Density-matrix bounds for hydrogen sulfide (H₂S) as the S–H1 bond stretches, (8e, 6o)

The model geometry is C2v, with these bond lengths in Å: each S–H 1.35. Angle: H1–S–H2 92°. From there S–H1 is set to r = 1.1, 1.35, 1.6, 2, 2.3, 2.7 and 3.4 Å, the pieces moving rigidly. At each point H is the Coulomb Hamiltonian of 8 electrons in the 6 natural orbitals of a ¹A′ CASSCF/cc-pVTZ solution, with 5 inner orbitals (4 a′, 1 a″) kept full. This finite model is defined by its integrals in double precision, and its lower bounds say nothing about the continuum.

Orbitals at 1.35 Å (Cs labels; main atomic weights):
1 (a″): S 3pπ
2 (a′): on S; S 3s 85%, H 1s 12%
3 (a′): σ(S–H); S 3p 67%, H 1s 31%
4 (a′): σ(S–H); S 3p 51%, H 1s 47%
5 (a′): σ*(S–H); H 1s 50%, S 3p 48%
6 (a′): σ*(S–H); H 1s 51%, S 3p 29%

E(r) is H's lowest singlet eigenvalue, in millihartree (mEh) from −398.712 hartree. The correlation energy will mean its depth below the restricted Hartree–Fock solution of H that is reached from Φ, the closed-shell determinant of these orbitals with most weight in that state. How do the lower bounds hold up along this path, and do MP2 or coupled cluster fall below them?

Energy bounds are rounded outwards (lower ones down, upper ones up), and MP2, CCSD and CCSD(T) energies towards E. The bounds' gaps, and the percentages that follow, come from the printed numbers.

⟨H⟩ is linear in the one- and two-electron density matrices (the moments), so its minimum under conditions that every state obeys is a lower bound, here certified in interval arithmetic. The minimizing moments are called the optimum. With annihilators a, occupations n = a†a and their total N, ⟨B†B⟩ ≥ 0 for any linear combination B of monomials aa (D), a†a† (Q) or a†a (G). For aaa (T1) or a†aa (T2), the three-electron terms cancel in ⟨B†B + BB†⟩ ≥ 0. The moments are spin-invariant, and obey the sum rules ⟨X(N − 8)⟩ = ⟨XS_z⟩ = 0 for X = 1 or a†a.

Full CI gives the trial state Ψ (¹A′), which is numerically exact, so the gaps below are the lower bounds' own slack.
r | natural occupations | weight of Φ | correlation energy | E ≤
1.1 Å | 2.00 2.00 1.99 1.97 0.03 0.01 | 0.98 | 31.6 | 11.361
1.35 Å | 2.00 2.00 1.98 1.97 0.03 0.02 | 0.97 | 35.7 | −35.779
1.6 Å | 2.00 2.00 1.98 1.95 0.05 0.03 | 0.96 | 43.7 | −17.847
2 Å | 2.00 2.00 1.98 1.85 0.15 0.03 | 0.91 | 63.8 | 32.353
2.3 Å | 2.00 2.00 1.98 1.71 0.29 0.03 | 0.84 | 85.8 | 60.936
2.7 Å | 2.00 2.00 1.98 1.49 0.51 0.03 | 0.73 | 122 | 81.829
3.4 Å | 2.00 2.00 1.98 1.19 0.81 0.03 | 0.59 | 179 | 92.271

Lower bounds, with each gap as a share of the correlation energy:
r | DQ | DQG | DQG+T1 | DQG+T1+T2
1.1 Å | −16.2 (87%) | 9.687 (5.3%) | 10.420 (3.0%) | 11.352 (0.028%)
1.35 Å | −54.09 (51%) | −37.051 (3.6%) | −36.391 (1.7%) | −35.784 (0.014%)
1.6 Å | −42.7 (57%) | −19.455 (3.7%) | −18.600 (1.7%) | −17.854 (0.016%)
2 Å | 6.5 (41%) | 30.23 (3.3%) | 31.359 (1.6%) | 32.342 (0.017%)
2.3 Å | 34.8 (30%) | 58.67 (2.6%) | 59.853 (1.3%) | 60.923 (0.015%)
2.7 Å | 53.7 (23%) | 79.59 (1.8%) | 80.819 (0.83%) | 81.819 (0.0082%)
3.4 Å | 62.0 (17%) | 90.25 (1.1%) | 91.394 (0.49%) | 92.267 (0.0022%)
mean seconds | 0.09 | 0.2 | 0.3 | 1.3

Next is the DQG optimum, uncertified. An eigenvalue is the least value of a condition's mean square over B with coefficients of norm 1 (– if above −10⁻⁵).
r | DQG gap | largest difference from Ψ's occupations | T1 eigenvalue | T2 eigenvalue | gap closed by T1
1.1 Å | 1.674 | 0.0023 | −0.0014 | −0.0031 | 44%
1.35 Å | 1.272 | 0.0019 | −0.00094 | −0.0023 | 52%
1.6 Å | 1.608 | 0.0029 | −0.0015 | −0.0032 | 53%
2 Å | 2.123 | 0.0036 | −0.0028 | −0.0056 | 53%
2.3 Å | 2.266 | 0.0027 | −0.0038 | −0.0071 | 52%
2.7 Å | 2.239 | 0.0055 | −0.0048 | −0.0084 | 55%
3.4 Å | 2.021 | 0.0067 | −0.0049 | −0.0089 | 57%

At 1.35 Å, Ψ has the leading weights |222200⟩ 0.973, |221111⟩ 0.010, |222020⟩ 0.0058 (digits are occupations of that point's natural orbitals, in order). The DQG optimum violates T2, for example on orbitals 3, 4 [σ(S–H)] and 5, 6 [σ*(S–H)]. Take B₁ = a†₅↓a₆↑a₄↑ and B₂ = a†₆↓a₆↑a₃↑ (braces are anticommutators).
rounded mean of | Ψ | DQG
{B₁†, B₁} = n₄↑(1−n₅↓)n₆↑ + (1−n₄↑)n₅↓(1−n₆↑) = n₅↓ − n₄↑n₅↓ + n₄↑n₆↑ − n₅↓n₆↑ | 0.0095 | 0.0101
{B₂†, B₂} = n₃↑n₆↑(1−n₆↓) + (1−n₃↑)(1−n₆↑)n₆↓ | 0.0049 | 0.0040
{B₁†, B₂} = −[n₆↑ + (1−n₆↑)]a†₄↑a†₆↓a₅↓a₃↑ = −a†₄↑a†₆↓a₅↓a₃↑ | −0.0063 | −0.0070
In the last column the cross term's size exceeds the Cauchy–Schwarz limit √(0.0101×0.0040) = 0.0064. For B = B₁ + 2B₂, ⟨B†B + BB†⟩ = 0.0101 + 4×0.0040 − 4×0.0070 = −0.0019, against 0.0039 in Ψ. Alone, this 2×2 block gives E ≥ −36.939, closing 8.8% of the gap.

That optimum also violates T1, for example on orbitals 3, 4 [σ(S–H)] and 6 [σ*(S–H)]. Take B₁ = a₆↑a₄↓a₄↑ and B₂ = a₆↑a₃↓a₃↑.
rounded mean of | Ψ | DQG
{B₁†, B₁} = n₄↑n₄↓n₆↑ + (1−n₄↑)(1−n₄↓)(1−n₆↑) = 1 − n₄↑ − n₄↓ − n₆↑ + n₄↑n₄↓ + n₄↑n₆↑ + n₄↓n₆↑ | 0.0095 | 0.0101
{B₂†, B₂} = n₃↑n₃↓n₆↑ + (1−n₃↑)(1−n₃↓)(1−n₆↑) | 0.0061 | 0.0035
{B₁†, B₂} = [n₆↑ + (1−n₆↑)]a†₄↑a†₄↓a₃↓a₃↑ = a†₄↑a†₄↓a₃↓a₃↑ | 0.0067 | 0.0066
In the last column the cross term's size exceeds the Cauchy–Schwarz limit √(0.0101×0.0035) = 0.0059. For B = B₁ − 2B₂, ⟨B†B + BB†⟩ = 0.0101 + 4×0.0035 − 4×0.0066 = −0.0023, against 0.0071 in Ψ. Alone, this 2×2 block gives E ≥ −36.997, closing 4.2% of the gap.

At 2.3 Å, where the DQG gap is largest in mEh, Ψ has the leading weights |222200⟩ 0.844, |222020⟩ 0.141, |220202⟩ 0.010. The DQG optimum violates T1, for example on orbitals 2 [S 3s], 3 [σ(S–H2)], 4 [σ(S–H1)], 5 [σ*(S–H1)] and 6 [σ*(S–H2)]. Take B₁ = a₄↓a₃↑a₂↑, B₂ = a₆↓a₆↑a₄↑ and B₃ = a₆↓a₅↑a₃↑, with {B₁†, B₂} = 0.
rounded mean of | Ψ | DQG
{B₁†, B₁} = n₂↑n₃↑n₄↓ + (1−n₂↑)(1−n₃↑)(1−n₄↓) = 1 − n₂↑ − n₃↑ − n₄↓ + n₂↑n₃↑ + n₂↑n₄↓ + n₃↑n₄↓ | 0.8452 | 0.8472
{B₂†, B₂} = n₄↑n₆↑n₆↓ + (1−n₄↑)(1−n₆↑)(1−n₆↓) | 0.1513 | 0.1493
{B₃†, B₃} = n₃↑n₅↑n₆↓ + (1−n₃↑)(1−n₅↑)(1−n₆↓) | 0.0013 | 0.0008
{B₁†, B₃} = −[n₃↑ + (1−n₃↑)]a†₂↑a†₄↓a₆↓a₅↑ = −a†₂↑a†₄↓a₆↓a₅↑ | −0.0216 | −0.0272
{B₂†, B₃} = [n₆↓ + (1−n₆↓)]a†₄↑a†₆↑a₅↑a₃↑ = a†₄↑a†₆↑a₅↑a₃↑ | −0.0064 | −0.0115
For B = B₁ + 2B₂ + 20B₃, the last column gives ⟨B†B + BB†⟩ = 0.8472 + 4×0.1493 + 400×0.0008 − 40×0.0272 − 80×0.0115 = −0.2436, against 0.5944 in Ψ. Alone, this 3×3 block gives E ≥ 58.73, closing 2.6% of the gap.

That optimum also violates T2, for example on orbitals 3 [σ(S–H2)], 5 [σ*(S–H1)] and 6 [σ*(S–H2)]. Take B₁ = a†₅↓a₆↑a₃↑ and B₂ = a†₃↓a₅↑a₃↑.
rounded mean of | Ψ | DQG
{B₁†, B₁} = n₃↑(1−n₅↓)n₆↑ + (1−n₃↑)n₅↓(1−n₆↑) = n₅↓ − n₃↑n₅↓ + n₃↑n₆↑ − n₅↓n₆↑ | 0.0007 | 0.0002
{B₂†, B₂} = n₃↑(1−n₃↓)n₅↑ + (1−n₃↑)n₃↓(1−n₅↑) | 0.0004 | 0.0001
{B₁†, B₂} = [n₃↑ + (1−n₃↑)]a†₃↓a†₆↑a₅↓a₅↑ = a†₃↓a†₆↑a₅↓a₅↑ | 0.0000 | −0.0011
In the last column the cross term's size exceeds the Cauchy–Schwarz limit √(0.0002×0.0001) = 0.0001. For B = B₁ + B₂, ⟨B†B + BB†⟩ = 0.0002 + 0.0001 − 2×0.0011 = −0.0019, against 0.0011 in Ψ. Alone, this 2×2 block gains next to nothing.

At 3.4 Å, Ψ has the leading weights |222200⟩ 0.587, |222020⟩ 0.397, |220202⟩ 0.0071. The DQG optimum violates T2, for example on orbitals 2 [S 3s], 4 [σ(S–H1)], 5 [σ*(S–H1)] and 6 [σ*(S–H2)]. Take B₁ = a†₂↑a₆↑a₄↑ and B₂ = a†₆↓a₆↑a₅↓.
rounded mean of | Ψ | DQG
{B₁†, B₁} = (1−n₂↑)n₄↑n₆↑ + n₂↑(1−n₄↑)(1−n₆↑) = n₂↑ − n₂↑n₄↑ − n₂↑n₆↑ + n₄↑n₆↑ | 0.3982 | 0.3975
{B₂†, B₂} = n₅↓n₆↑(1−n₆↓) + (1−n₅↓)(1−n₆↑)n₆↓ | 0.0026 | 0.0002
{B₁†, B₂} = [n₆↑ + (1−n₆↑)]a†₄↑a†₆↓a₅↓a₂↑ = a†₄↑a†₆↓a₅↓a₂↑ | −0.0191 | −0.0250
In the last column the cross term's size exceeds the Cauchy–Schwarz limit √(0.3975×0.0002) = 0.0089. For B = B₁ + 10B₂, ⟨B†B + BB†⟩ = 0.3975 + 100×0.0002 − 20×0.0250 = −0.0825, against 0.2762 in Ψ. Alone, this 2×2 block, the better of two tried, gives E ≥ 90.351, closing 5.0% of the gap.

MP2, CCSD (iterated from the CISD amplitudes) and CCSD(T) are floating-point values for the same H, on the restricted Hartree–Fock solution that Φ relaxes to. A value below a lower bound is marked with the first rung that shows it. Unmarked values lie above E.
r | HOMO–LUMO gap (hartree) | MP2 | CCSD | CCSD(T)
1.1 Å | 0.73 | 20.9 | 11.470 | 11.390
1.35 Å | 0.72 | −24.0 | −35.730 | −35.765
1.6 Å | 0.62 | −2.1 | −17.793 | −17.830
2 Å | 0.46 | 59.1 | 32.423 | 32.373
2.3 Å | 0.39 | 99.9 | 61.001 | 60.943
2.7 Å | 0.30 | 138.8 | 81.855 | 81.798 < DQG+T1+T2
3.4 Å | 0.20 | 162.3 | 92.208 < DQG+T1+T2 | 92.167 < DQG+T1+T2
CCSD(T) is below this H's exact energy at 2.7 Å and 3.4 Å, at 3.4 Å by at least 92.267 − 92.167 = 0.1 mEh (0.056% of the correlation energy). CCSD is below this H's exact energy at 3.4 Å, by at least 92.267 − 92.208 = 0.059 mEh (0.033% of the correlation energy).

One point's lower bound and another's upper bound enclose E(3.4 Å) − E(1.35 Å), which the trial energies put at 128.05.
conditions | at least | at most | width over that
DQG | 90.25 − (−35.779) = 126.029 | 92.271 − (−37.051) = 129.322 | 2.6%
DQG+T1 | 91.394 − (−35.779) = 127.173 | 92.271 − (−36.391) = 128.662 | 1.2%
DQG+T1+T2 | 92.267 − (−35.779) = 128.046 | 92.271 − (−35.784) = 128.055 | 0.0070%
DQG proves that 1.35 Å is the lowest of these points in this orbital space, whereas DQ cannot rule out 1.6 Å.